A particle in a polyiamond of 36 triangles

·· ·· ▲A ·· ▲B ·· ▲C ·· ·· ·· ··
▼D ▲E ▼F ▲G ▼H ▲I ▼J ▲K ·· ·· ··
▲L ▼M ▲N ▼O ▲P ▼Q ▲R ▼S ▲T ·· ··
▼U ▲V ▼W ▲X ▼Y ▲Z ▼a ▲b ▼c ▲d ▼e
·· ·· ·· ▼f ▲g ▼h ▲i ▼j ·· ·· ··

These equilateral triangles of side 1 are joined along their common edges. Bound the lowest eigenvalue λ₁ of the continuum −∇² with hard walls. How much must be known about the higher levels?

Bounds are rounded outwards (lower ones down, upper ones up), and the tabulated levels μ are rounded down and Ritz values up. Gaps come from the printed bounds.

The area is 9√3, so Faber–Krahn gives λ₁ ≥ 1.165. Along the three lattice directions, chord lengths ℓ are at most (6, 5, 4) in Y and Z; (5, 5, 4) in O and P; (6, 4, 4) in W, X and a. Each chord costs at least π²/ℓ², |∇ψ|² is 2/3 of the three squared derivatives' sum, and no triangle, listed or not, has a smaller Σ1/ℓ² than the first, so λ₁ ≥ (2π²/3)(1/36 + 1/25 + 1/16) ≥ 0.8571.

Crouzeix–Raviart functions are linear on each triangle and match only at edge midpoints. Their lowest level μ obeys μu = 16u − 4s, where s sums u over the other edges of an edge's two triangles. By Collatz–Wielandt, the largest s/u for any positive u on the 44 inner edges bounds μ from below:

edge | u | s | s/u ≤
AF | 26 | 39 + 55 = 94 | 3.616
BH | 33 | 61 + 60 = 121 | 3.667
CJ | 22 | 51 + 29 = 80 | 3.637
DE | 22 | 39 + 40 = 79 | 3.591
EF | 39 | 26 + 22 + 40 + 55 = 143 | 3.667
EM | 40 | 22 + 39 + 30 + 57 = 148 | 3.700
FG | 55 | 26 + 39 + 61 + 77 = 203 | 3.691
GH | 61 | 33 + 55 + 77 + 60 = 225 | 3.689
GO | 77 | 55 + 61 + 78 + 91 = 285 | 3.702
HI | 60 | 33 + 61 + 51 + 77 = 222 | 3.700
IJ | 51 | 22 + 60 + 77 + 29 = 188 | 3.687
IQ | 77 | 60 + 51 + 92 + 82 = 285 | 3.702
JK | 29 | 22 + 51 + 33 = 106 | 3.656
KS | 33 | 29 + 60 + 32 = 121 | 3.667
LM | 30 | 40 + 12 + 57 = 109 | 3.634
LU | 12 | 30 + 13 = 43 | 3.584
MN | 57 | 40 + 30 + 78 + 62 = 210 | 3.685
NO | 78 | 77 + 57 + 62 + 91 = 287 | 3.680
NW | 62 | 57 + 78 + 36 + 57 = 228 | 3.678
OP | 91 | 77 + 78 + 92 + 90 = 337 | 3.704
PQ | 92 | 77 + 91 + 90 + 82 = 340 | 3.696
PY | 90 | 91 + 92 + 72 + 78 = 333 | 3.700
QR | 82 | 77 + 92 + 60 + 73 = 302 | 3.683
RS | 60 | 33 + 82 + 73 + 32 = 220 | 3.667
Ra | 73 | 82 + 60 + 71 + 56 = 269 | 3.685
ST | 32 | 33 + 60 + 23 = 116 | 3.625
Tc | 23 | 32 + 34 + 17 = 83 | 3.609
UV | 13 | 12 + 36 = 48 | 3.693
VW | 36 | 62 + 13 + 57 = 132 | 3.667
WX | 57 | 62 + 36 + 72 + 40 = 210 | 3.685
XY | 72 | 90 + 57 + 40 + 78 = 265 | 3.681
Xf | 40 | 57 + 72 + 19 = 148 | 3.700
YZ | 78 | 90 + 72 + 71 + 56 = 289 | 3.706
Za | 71 | 73 + 78 + 56 + 56 = 263 | 3.705
Zh | 56 | 78 + 71 + 28 + 27 = 204 | 3.643
ab | 56 | 73 + 71 + 34 + 29 = 207 | 3.697
bc | 34 | 23 + 56 + 29 + 17 = 125 | 3.677
bj | 29 | 56 + 34 + 16 = 106 | 3.656
cd | 17 | 23 + 34 + 5 = 62 | 3.648
de | 5 | 17 | 3.400
fg | 19 | 40 + 28 = 68 | 3.579
gh | 28 | 56 + 19 + 27 = 102 | 3.643
hi | 27 | 56 + 28 + 16 = 100 | 3.704
ij | 16 | 29 + 27 = 56 | 3.500

So μ ≥ 16 − 4×289/78 = 46/39, from YZ. Liu's bound 1/λ₁ ≤ 1/μ + (0.1893h)² allows for what such functions miss on triangles of side h. With h = 1 it gives λ₁ ≥ 1.131. From above, take a continuous piecewise linear ψ with these values on the lattice with h = 1/2, where dots lie on the wall:

             ·       ·       ·
           ·   ·   ·   ·   ·   ·
 ·   ·   ·   2   ·   3   ·   3   ·
   ·   2   5   8   9  10   8   5   ·
     ·   6  11  14  16  15  12   7   ·
   ·   5  10  15  19  20  18  13   7   ·
 ·   3   7  12  17  20  20  17  11   5   ·   ·   ·
   ·   3   6  11  16  18  17  13   7   2   0   ·
     ·   ·   ·   8  12  13  11   6   ·   ·   ·
               ·   5   7   6   4   ·
                 ·   ·   ·   ·   ·

With Σψ² = 6708 and Σψψ′ = 18286 over neighbouring pairs, λ₁ ≤ 32(20124 − 18286)/(20124 + 18286) ≤ 1.532. On finer meshes, the same two methods give:

h | edges | μ | lower | upper | gap/upper | time
1/2 | 196 | 1.366 | 1.349 | 1.523 | 11% | 10 ms
1/4 | 824 | 1.407 | 1.402 | 1.464 | 4.2% | 30 ms
1/8 | 3376 | 1.4228 | 1.421 | 1.445 | 1.7% | 80 ms
1/16 | 13664 | 1.42889 | 1.4286 | 1.4374 | 0.61% | 1.0 s (also bounding λ₂ to λ₅)

The finest mesh also proves λ₂ ≥ ρ = 3.03. For a normalized trial state u of energy Λ < ρ and a field σ with div σ = −Λu, let η² = ∫|σ − ∇u|². Lehmann–Goerisch gives 1/λ₁ ≤ 1/Λ + ρη²/(Λ²(ρ − Λ)).

degree | triangles | η² | lower | upper Λ | gap/upper | time
2 | 144 | 0.016 | 1.414 | 1.4442 | 2.1% | 30 ms
4 | 144 | 0.0039 | 1.4280 | 1.4354 | 0.52% | 30 ms
2 | 284, graded | 0.0022 | 1.4307 | 1.43491 | 0.29% | 20 ms
4 | 424, graded | 1.85×10⁻⁵ | 1.432927 | 1.432963 | 0.0025% | 80 ms

Keep degree 4 without grading, whose lowest Ritz values are 1.4354, 3.050, 4.099 and 5.368. With n states, ρ must bound level n + 1 and exceed the n-th of these.

n | source of ρ | ρ | λ₁ ≥ | gap/1.4354
1 | two equal discs (Krahn–Szegő) | 2.33 | 1.425 | 0.72%
1 | h = 1/2 | 2.83 | 1.4275 | 0.55%
1 | h = 1/4 | 2.98 | 1.4279 | 0.52%
1 | h = 1/16 | 3.03 | 1.4280 | 0.52%
2 | h = 1/16 | 4.07 | 1.4293 | 0.42%
4 | h = 1/16 | 6.36 | 1.4303 | 0.36%